Checking a proposed bound for a compass model in a field on a triangle with a tail

Each site has a spin ½ with Pauli matrices X, Y, Z, and a string is a product of these. A bound on the lowest eigenvalue E₀ is claimed by adding the numbered lines. Is the proof sound, and is the claim true?
  (a) H = −X₁X₂ − Y₁Y₃ − Z₂Z₃ − X₃X₄ − Z₁ − Z₂ − Z₃ − Z₄
    (1) −Z₂Z₃ − Z₂ − Z₃ ≥ −1, as the strings commute, and their product keeps the three terms from all being negative
    (2) −Z₁ − X₁X₂ − Y₁Y₃ ≥ −√3, as these anticommute
    (3) −X₃X₄ − Z₄ ≥ −√2, as these anticommute
    Claim: E₀ ≥ −1 − √2 − √3
  (b) H = 3X₁X₂ + 2Y₁Y₃ − Z₂Z₃ + 3X₃X₄ − 2Z₁ − Z₂ − Z₃ − Z₄
    (1) −2Z₁ + 3X₁X₂ − Z₂Z₃ + 2Y₁Y₃ ≥ −3√2, as these anticommute
    (2) −Z₂ ≥ −1
    (3) −Z₃ ≥ −1
    (4) 3X₃X₄ − Z₄ ≥ −√10, as these anticommute
    Claim: E₀ ≥ −2 − 3√2 − √10
  (c) H = Z₁Z₂ + X₁X₃ + Y₂Y₃ + Z₃Z₄ − 2X₁ − 2X₂ − X₃ − X₄ − 2Z₁ − 2Z₂ − 2Z₃ − 2Z₄
    (1) Z₃Z₄ − 2Z₃ − 2Z₄ ≥ −3, as one term is frustrated
    (2) Z₁Z₂ − 2Z₁ − 2Z₂ ≥ −3, as one term is frustrated
    (3) −2X₁ ≥ −2
    (4) −2X₂ + Y₂Y₃ ≥ −2, as when one string is ±1 the rest have mean 0
    (5) −X₃ ≥ −1
    (6) X₁X₃ ≥ −1
    (7) −X₄ ≥ −1
    Claim: E₀ ≥ −13

Proved bounds are rounded outwards (lower ones down, upper ones up). Percentages come from the rounded numbers as printed.

(a) Line by line:
(1) (−Z₂Z₃)(−Z₂) = Z₃, so when the first two terms are negative the third is negative too. The least value is −3, not −1.
(2) (−Z₁ − X₁X₂ − Y₁Y₃)² = 3, so the minimum is −√3.
(3) (−X₃X₄ − Z₄)² = 2, so the minimum is −√2.
The left sides add up to H. With line (1) corrected, the argument proves only E₀ ≥ −3 − √3 − √2 = −3 − √2 − √3 ≥ −6.1463, against the claimed −1 − √2 − √3 ≈ −4.1463.

For an upper bound, start from the state with Z₁ = Z₂ = Z₃ = Z₄ = 1. With c = cos θ and s = sin θ, U = exp(iθG/2) has U†PU = cP + i·sPG if P anticommutes with G. Apply U in turn for
  G = X₁Y₃, c₁ = 24/25, s₁ = 7/25
  G = X₁Y₂, c₂ = 24/25, s₂ = −7/25
  G = X₃Y₄, c₃ = 24/25, s₃ = −7/25
Only products of the fixed strings have nonzero means in the starting state, so ⟨X₁X₂⟩ = −s₂ = 7/25, ⟨Y₁Y₃⟩ = s₁c₂c₃ = 4032/15625, ⟨Z₂Z₃⟩ = c₁c₂c₃ = 13824/15625, ⟨X₃X₄⟩ = −s₃ = 7/25, ⟨Z₁⟩ = c₁c₂ = 576/625, ⟨Z₂⟩ = c₂ = 24/25, ⟨Z₃⟩ = c₁c₃ = 576/625, ⟨Z₄⟩ = c₃ = 24/25. This gives ⟨H⟩ = −7/25 − 4032/15625 − 13824/15625 − 7/25 − 576/625 − 24/25 − 576/625 − 24/25 ≤ −5.4659. That is below the claimed bound, so the claim is false.

Hence −6.1463 ≤ E₀ ≤ −5.4659, a gap of 12% of the trial energy's depth below the spectrum's mean (at 0). Numerically (uncertified) E₀ ≈ −5.4752, so the lower bound has 99% of the slack.

(b) Line by line:
(1) Z₁ and Z₂Z₃ commute, and leave the cross term 2(−2Z₁)(−Z₂Z₃) = 4Z₁Z₂Z₃. The square is 18 + 4Z₁Z₂Z₃, so the minimum is −√22, not −3√2.
(2) (−Z₂)² = 1, so the minimum is −1.
(3) (−Z₃)² = 1, so the minimum is −1.
(4) (3X₃X₄ − Z₄)² = 10, so the minimum is −√10.
The left sides add up to H. With line (1) corrected, the argument proves only E₀ ≥ −√22 − 1 − 1 − √10 = −2 − √10 − √22 ≥ −9.8527, against the claimed −2 − 3√2 − √10 ≈ −9.4049.

For an upper bound, start from the state with Z₁ = Z₂ = Z₃ = Z₄ = 1. Apply U in turn for
  G = Y₃X₄, c₁ = 21/29, s₁ = 20/29
  G = X₁Y₂, c₂ = 4/5, s₂ = 3/5
  G = X₁Y₃, c₃ = 24/25, s₃ = −7/25
Then ⟨X₁X₂⟩ = −s₂ = −3/5, ⟨Y₁Y₃⟩ = c₂s₃ = −28/125, ⟨Z₂Z₃⟩ = c₁c₂c₃ = 2016/3625, ⟨X₃X₄⟩ = −s₁c₃ = −96/145, ⟨Z₁⟩ = c₂c₃ = 96/125, ⟨Z₂⟩ = c₂ = 4/5, ⟨Z₃⟩ = c₁c₃ = 504/725, ⟨Z₄⟩ = c₁ = 21/29. This gives ⟨H⟩ = 3·(−3/5) + 2·(−28/125) − 2016/3625 + 3·(−96/145) − 2·(96/125) − 4/5 − 504/725 − 21/29 ≤ −8.5456. That does not contradict the claim.

On any set of mutually anticommuting strings P, Σ⟨P⟩² ≤ 1, because the operator Σ⟨P⟩P has the mean Σ⟨P⟩² and squares to that same number. These inequalities can be added with weights. The weighted sets
  1 × {X₁X₂, Z₂}
  2 × {X₁X₂, Y₁Y₃, Z₁}
  1 × {Y₁Y₃, Z₂Z₃, X₃X₄}
  1 × {Y₁Y₃, X₃X₄, Z₃}
  1 × {X₃X₄, Z₄}
add up to 3⟨X₁X₂⟩² + 4⟨Y₁Y₃⟩² + ⟨Z₂Z₃⟩² + 3⟨X₃X₄⟩² + 2⟨Z₁⟩² + ⟨Z₂⟩² + ⟨Z₃⟩² + ⟨Z₄⟩² ≤ 6. By Cauchy–Schwarz, with each squared coupling divided by its coefficient in that sum,
  ⟨H⟩² ≤ 6·(9/3 + 4/4 + 1 + 9/3 + 4/2 + 1 + 1 + 1) = 78,
so E₀ ≥ −√78 ≥ −8.8318. The claim is true, though its proof was not sound.

Hence −8.8318 ≤ E₀ ≤ −8.5456, a gap of 3.3% of the trial energy's depth below the spectrum's mean (at 0). Numerically E₀ ≈ −8.6197, so the lower bound has 74% of the slack.

(c) Line by line:
(1) (Z₃Z₄)(−Z₃) = −Z₄, so when the first two terms are negative the third is positive. The cheapest term to give up leaves −3.
(2) (Z₁Z₂)(−Z₁) = −Z₂, so when the first two terms are negative the third is positive. The cheapest term to give up leaves −3.
(3) (−2X₁)² = 4, so the minimum is −2.
(4) (−2X₂ + Y₂Y₃)² = 5, so the minimum is −√5, not −2. It is reached where no one string is ±1.
(5) (−X₃)² = 1, so the minimum is −1.
(6) (X₁X₃)² = 1, so the minimum is −1.
(7) (−X₄)² = 1, so the minimum is −1.
The left sides add up to H. With line (4) corrected, the argument proves only E₀ ≥ −3 − 3 − 2 − √5 − 1 − 1 − 1 = −11 − √5 ≥ −13.2361, against the claimed −13.

For an upper bound, take these blocks side by side (unnormalized, with Z = 1 on ↑):
  5|↑↑↑⟩ + 3|↑↓↑⟩ + |↑↓↓⟩ + 3|↓↑↑⟩ + |↓↓↑⟩ on sites 1, 2 and 3, with ⟨X₁⟩ = ⟨X₂⟩ = 4/5, ⟨Z₁⟩ = 5/9, ⟨Z₂⟩ = 23/45, ⟨X₃⟩ = 2/15, ⟨Z₃⟩ = 43/45, ⟨X₁X₃⟩ = 2/45, ⟨Z₁Z₂⟩ = 7/45, ⟨Y₂Y₃⟩ = −2/9
  3|↑⟩ + |↓⟩ on site 4, with ⟨X₄⟩ = 3/5, ⟨Z₄⟩ = 4/5
A term's mean is the product of its parts' means in the blocks. This gives ⟨H⟩ = 7/45 + 2/45 − 2/9 + (43/45)·(4/5) − 2·(4/5) − 2·(4/5) − 2/15 − 3/5 − 2·(5/9) − 2·(23/45) − 2·(43/45) − 2·(4/5) = −1988/225 ≤ −8.8355. That does not contradict the claim.

The weighted sets
  4 × {X₁, Z₁}
  1 × {Z₁Z₂, X₁}
  1 × {Z₁Z₂, Y₂Y₃, X₂}
  3 × {X₁X₃, Y₂Y₃, Z₃}
  4 × {Y₂Y₃, X₂, Z₂}
  1 × {Y₂Y₃, X₃, Z₃}
  4 × {X₄, Z₄}
  2 × {Y₂Y₃, Z₃Z₄, X₃}
add up to 2⟨Z₁Z₂⟩² + 3⟨X₁X₃⟩² + 11⟨Y₂Y₃⟩² + 2⟨Z₃Z₄⟩² + 5⟨X₁⟩² + 5⟨X₂⟩² + 3⟨X₃⟩² + 4⟨X₄⟩² + 4⟨Z₁⟩² + 4⟨Z₂⟩² + 4⟨Z₃⟩² + 4⟨Z₄⟩² ≤ 20. By Cauchy–Schwarz,
  ⟨H⟩² ≤ 20·(1/2 + 1/3 + 1/11 + 1/2 + 4/5 + 4/5 + 1/3 + 1/4 + 4/4 + 4/4 + 4/4 + 4/4) = 5021/33,
so E₀ ≥ −12.3350. The claim is true, though its proof was not sound.

Hence −12.3350 ≤ E₀ ≤ −8.8355, a gap of 40% of the trial energy's depth below the spectrum's mean (at 0). Numerically E₀ ≈ −8.9074, so the lower bound has 98% of the slack.